Charge transfer with three strictly correlated electrons on 8 sites of a simple cubic lattice

A finite lattice model has three electrons, at most two per site. The sites are A (0,0,0), B (1,0,0), C (4,0,0), D (3,0,1), E (4,0,1), F (3,1,1), G (4,1,1), H (4,0,2). The Coulomb pair energy 100/r is rounded to w = 100, 71, 58, 50, 45, 41, 33, 32, 30, 28, 25, 24, 24, 22 at squared distances r² = 1, 2, 3, 4, 5, 6, 9, 10, 11, 13, 16, 17, 18, 20. A pair on one site has w = 150. For 0 ≤ x ≤ 0.6 the mean occupations are ρ = A 0.6 − x, B 1.6 − x, C 0.2, D 0.1 + x, E 0.2, F 0.2, G x, H 0.1. A plan is a mixture of configurations (lists of occupied sites) with these means, and V(x) is the least mean repulsion of any plan.

The pair energies are
    A   B   C   D   E   F   G   H
A 150 100  25  32  24  30  24  22
B     150  33  45  32  41  30  28
C         150  71 100  58  71  50
D             150 100 100  71  71
E                 150  71 100 100
F                     150 100  58
G                         150  71
H                             150

Lower bounds. For a potential u on the sites, let c be the least of repulsion minus summed u over the 112 configurations. Averaging over a plan gives V(x) ≥ c + Σ u_i ρ_i(x), a line of slope u_D + u_G − u_A − u_B. Each u below is optimal at the stated x, and a configuration that attains c is in brackets.
1. At x = 0, u = (144, 202, 10, 29, 8, 23, 4, 0) has c = 350 − 548 = −198 (ABB) and Σuρ = 420.7 − 313x, so V ≥ 222.7 − 313x.
2. At x = 0.6, u = (33, 91, 5, 38, 17, 21, 2, 0) has c = 177 − 162 = 15 (ABD) and Σuρ = 177.8 − 84x, so V ≥ 192.8 − 84x.
3. Lines 1 and 2 cross at x ≈ 0.13, where u = (49, 107, 10, 29, 8, 23, 4, 0) has c = 158 − 166 = −8 (ABC) and Σuρ = 211.7 − 123x, so V ≥ 203.7 − 123x.
4. Lines 2 and 3 cross at x ≈ 0.28, where u = (38.5, 96.5, 5, 32.5, 11.5, 21, 7.5, 0) has c = 177 − 167.5 = 9.5 (ABD) and Σuρ = 188.25 − 95x, so V ≥ 197.75 − 95x.
5. Lines 3 and 4 cross at x ≈ 0.21, where u = (42, 100, 5, 29, 8, 21, 4, 0) has c = 177 − 171 = 6 (ABD) and Σuρ = 194.9 − 109x, so V ≥ 200.9 − 109x.

Upper bounds. At both ends, and wherever the highest line changes, a plan attains it:
x = 0: 0.2 ABB + 0.2 ABF + 0.2 BBC + 0.1 ABD + 0.1 ABE + 0.1 BBE + 0.1 BBH costs 0.2·350 + 0.2·171 + 0.2·216 + 0.1·177 + 0.1·156 + 0.1·214 + 0.1·206 = 222.7.
Lines 1 and 3, x = 19/190 = 0.1: 0.2 ABD + 0.2 ABF + 0.2 BBC + 0.1 ABE + 0.1 BBE + 0.1 BBG + 0.1 BBH costs 0.2·177 + 0.2·171 + 0.2·216 + 0.1·156 + 0.1·214 + 0.1·210 + 0.1·206 = 191.4.
Lines 3 and 5, x = 2.8/14 = 0.2: 0.3 ABD + 0.2 BBG + 0.2 BCF + 0.1 ABE + 0.1 BBE + 0.1 BBH costs 0.3·177 + 0.2·210 + 0.2·132 + 0.1·156 + 0.1·214 + 0.1·206 = 179.1.
Lines 5 and 4, x = 3.15/14 = 0.225: 0.325 ABD + 0.225 BBG + 0.15 BBE + 0.15 BCF + 0.05 ABE + 0.05 BCH + 0.05 BFH costs 0.325·177 + 0.225·210 + 0.15·214 + 0.15·132 + 0.05·156 + 0.05·111 + 0.05·127 = 176.375.
Lines 4 and 2, x = 4.95/11 = 0.45: 0.45 BDG + 0.15 BBE + 0.15 BCF + 0.1 ABD + 0.05 ABE + 0.05 BCH + 0.05 BFH costs 0.45·146 + 0.15·214 + 0.15·132 + 0.1·177 + 0.05·156 + 0.05·111 + 0.05·127 = 155.
x = 0.6: 0.6 BDG + 0.2 BEF + 0.1 BCD + 0.1 BCH costs 0.6·146 + 0.2·144 + 0.1·149 + 0.1·111 = 142.4.
Mixing neighbouring plans attains it in between, so V is exact throughout. Its greatest sag below its end-to-end chord is 17.92, and relative to that the largest gap was 32% with 2 lines, 10% with 3 and 0.98% with 4.

At a kink two potentials are optimal, so their difference stops a combination of counts n from fluctuating:
x | slope | in every optimal plan
0.1 | −313 → −123 | n(AB) = 2
0.2 | −123 → −109 | 7n(AB) + 5n(C) + 2n(F) = 14, and also n(ABC) = 2
0.225 | −109 → −95 | n(DEG) − n(AB) = −1
0.45 | −95 → −84 | 2n(DE) + n(CFH) = 2
For any bias b between −313 and −123, V(x) − bx is least at x = 0.1.